Replacing the long-range repulsion in an acyclic C₉H₁₁ non-Kekulé triradical by a short-range lower bound

The molecule is C₉H₁₁, with the SMILES [CH2]C(=C)C(=C)C=C([CH2])[CH2]. Its nine carbons, numbered in that order, have one π orbital each, and the eight bonds are 1–2–3, 4–5, 6–7–8, 2–4, 4–6 and 7–9. The Hamiltonian is H = −t Σ hᵢⱼ + U Σ nᵢ↑nᵢ↓ + Σ Vᵢⱼ(nᵢ − 1)(nⱼ − 1), where hᵢⱼ = Σσ (c†ᵢσ cⱼσ + h.c.) hops along a bond. Here t = 2.4 eV and U = 11.26 eV. The geometry is idealized as flat, with bonds of 1.4 Å and 120° angles; 1–2–4–5, 2–4–6–7 and 4–6–7–9 are trans. The last sum has each pair of atoms once. At r Å apart, Vᵢⱼ is Ohno's form U/√(1 + (Ur/14.4)²) rounded to 0.01 eV, which at the shortest distances gives 7.59 eV at 1.40 Å, 5.25 eV at 2.425 Å and 4.68 eV at 2.80 Å.

E₀ is the lowest energy of this finite Pariser–Parr–Pople model with nine π electrons. How much of the repulsion can a short-range model keep, while staying below it as an operator?

Bounds are rounded outwards (lower ones down, upper ones up), and the uniform repulsion W is rounded down. Errors come from the printed numbers.

Up to one-body terms the repulsion is ½Σᵢⱼ Vᵢⱼnᵢnⱼ, with Vᵢᵢ = U. Some of its rows are:
atom 1: 11.26, 7.59, 5.25, 5.25, 3.67, 4.68, 3.28, 2.77, 2.77
atom 2: 7.59, 11.26, 7.59, 7.59, 5.25, 5.25, 3.67, 3.28, 2.87
atom 3: 5.25, 7.59, 11.26, 5.25, 4.68, 3.67, 2.87, 2.77, 2.31
atom 4: 5.25, 7.59, 5.25, 11.26, 7.59, 7.59, 5.25, 4.68, 3.67
atom 5: 3.67, 5.25, 4.68, 7.59, 11.26, 5.25, 4.68, 5.25, 3.28
atom 6: 4.68, 5.25, 3.67, 7.59, 5.25, 11.26, 7.59, 5.25, 5.25
atom 7: 3.28, 3.67, 2.87, 5.25, 4.68, 7.59, 11.26, 7.59, 7.59
atom 8: 2.77, 3.28, 2.77, 4.68, 5.25, 5.25, 7.59, 11.26, 5.25

Put xᵢ = nᵢ − 1, so that Σxᵢ = 0; all eigenvalues below are on such neutral vectors. If V − W is positive semidefinite on them, dropping ½x·(V − W)x can only lower the energy. This is Onsager's argument, and it leaves the repulsion W and a one-body potential. The simpler model's ground state, tried in the full H, also gives an upper bound. A uniform on-site W can be as large as V's least eigenvalue, 1.825 eV, whose charge pattern is (0.21, −0.51, 0.18, 0.60, −0.22, −0.39, 0.30, −0.09, −0.07). With W = 1.82 eV, the dropped term's mean in H's numerical ground state is spread over V's eigenvectors as follows.

eigenvalue v | ⟨x²⟩ along it | ½(v − 1.82)⟨x²⟩
1.825 | 0.6339 | 0.002
2.342 | 0.5513 | 0.144
3.324 | 0.4850 | 0.365
4.902 | 0.2683 | 0.413
5.658 | 0.2357 | 0.452
7.020 | 0.2429 | 0.632
8.818 | 0.1238 | 0.433
16.621 | 0.0406 | 0.300

A small semidefinite program then chooses, for each of three ranges, a W that is positive semidefinite on neutral vectors and makes that mean nearly least, and V − W ⪰ 0 is checked exactly after rounding. The table has each entry where some W isn't 0.

atom or pair | V | W on-site | W up to one bond | W up to two bonds
1 | 11.26 | 5.00 | 5.49 | 7.23
2 | 11.26 | 0.05 | 3.34 | 6.99
3 | 11.26 | 5.31 | 4.94 | 7.63
4 | 11.26 | 1.36 | 3.49 | 5.19
5 | 11.26 | 3.14 | 4.10 | 3.87
6 | 11.26 | 2.57 | 3.80 | 5.42
7 | 11.26 | 0.48 | 4.83 | 7.83
8 | 11.26 | 4.98 | 5.00 | 7.51
9 | 11.26 | 5.46 | 5.45 | 9.47
1–2 | 7.59 | 0 | 0.98 | 3.70
2–3 | 7.59 | 0 | 0.86 | 4.02
2–4 | 7.59 | 0 | 0.99 | 2.59
4–5 | 7.59 | 0 | 0.92 | 1.36
4–6 | 7.59 | 0 | 0.82 | 1.93
6–7 | 7.59 | 0 | 1.24 | 3.08
7–8 | 7.59 | 0 | 1.87 | 4.26
7–9 | 7.59 | 0 | 1.79 | 5.28
1–3 | 5.25 | 0 | 0 | 2.31
1–4 | 5.25 | 0 | 0 | 0.75
2–5 | 5.25 | 0 | 0 | 0.56
2–6 | 5.25 | 0 | 0 | 0.49
3–4 | 5.25 | 0 | 0 | 0.76
4–7 | 5.25 | 0 | 0 | 0.57
5–6 | 5.25 | 0 | 0 | −0.02
6–8 | 5.25 | 0 | 0 | 0.96
6–9 | 5.25 | 0 | 0 | 1.74
8–9 | 5.25 | 0 | 0 | 3.19

Each interacting model's energy is certified by Barta's inequality in Lieb's cone of spin-reflection-positive states, in about 0.2 s. The best determinant found gives −15.245 eV, which is 0.748 eV above the last row's upper bound. Errors are measured from that bound, as shares of this correlation energy.

W | largest eigenvalue of V − W | dropped term's mean in H's state | Σ⟨nᵢ↑nᵢ↓⟩ in the simpler model | E₀ ≥ | E₀ ≤ | lower bound's error
none (Hartree) | 16.62 | 5.090 | degenerate | −22.405 | – | 857%
uniform on-site | 14.80 | 2.741 | 1.61 | −19.245 | −15.342 | 435%
on-site | 13.77 | 1.780 | 1.44 | −18.018 | −15.695 | 271%
up to one bond | 9.87 | 0.869 | 1.37 | −16.938 | −15.905 | 126%
up to two bonds | 2.88 | 0.463 | 1.34 | −16.484 | −15.963 | 66%
all of V | 0.00 | 0.000 | 1.29 | −15.994 | −15.993 | –

Cutting V off in the fluctuations x, while keeping the one-body potential, isn't safe. Taking U alone or U and the bonds' Vᵢⱼ as W leaves least eigenvalues of −9.44 and −10.87 eV in V − W, and gives energies of about −9.347 and −16.413 eV, the first of which is above E₀.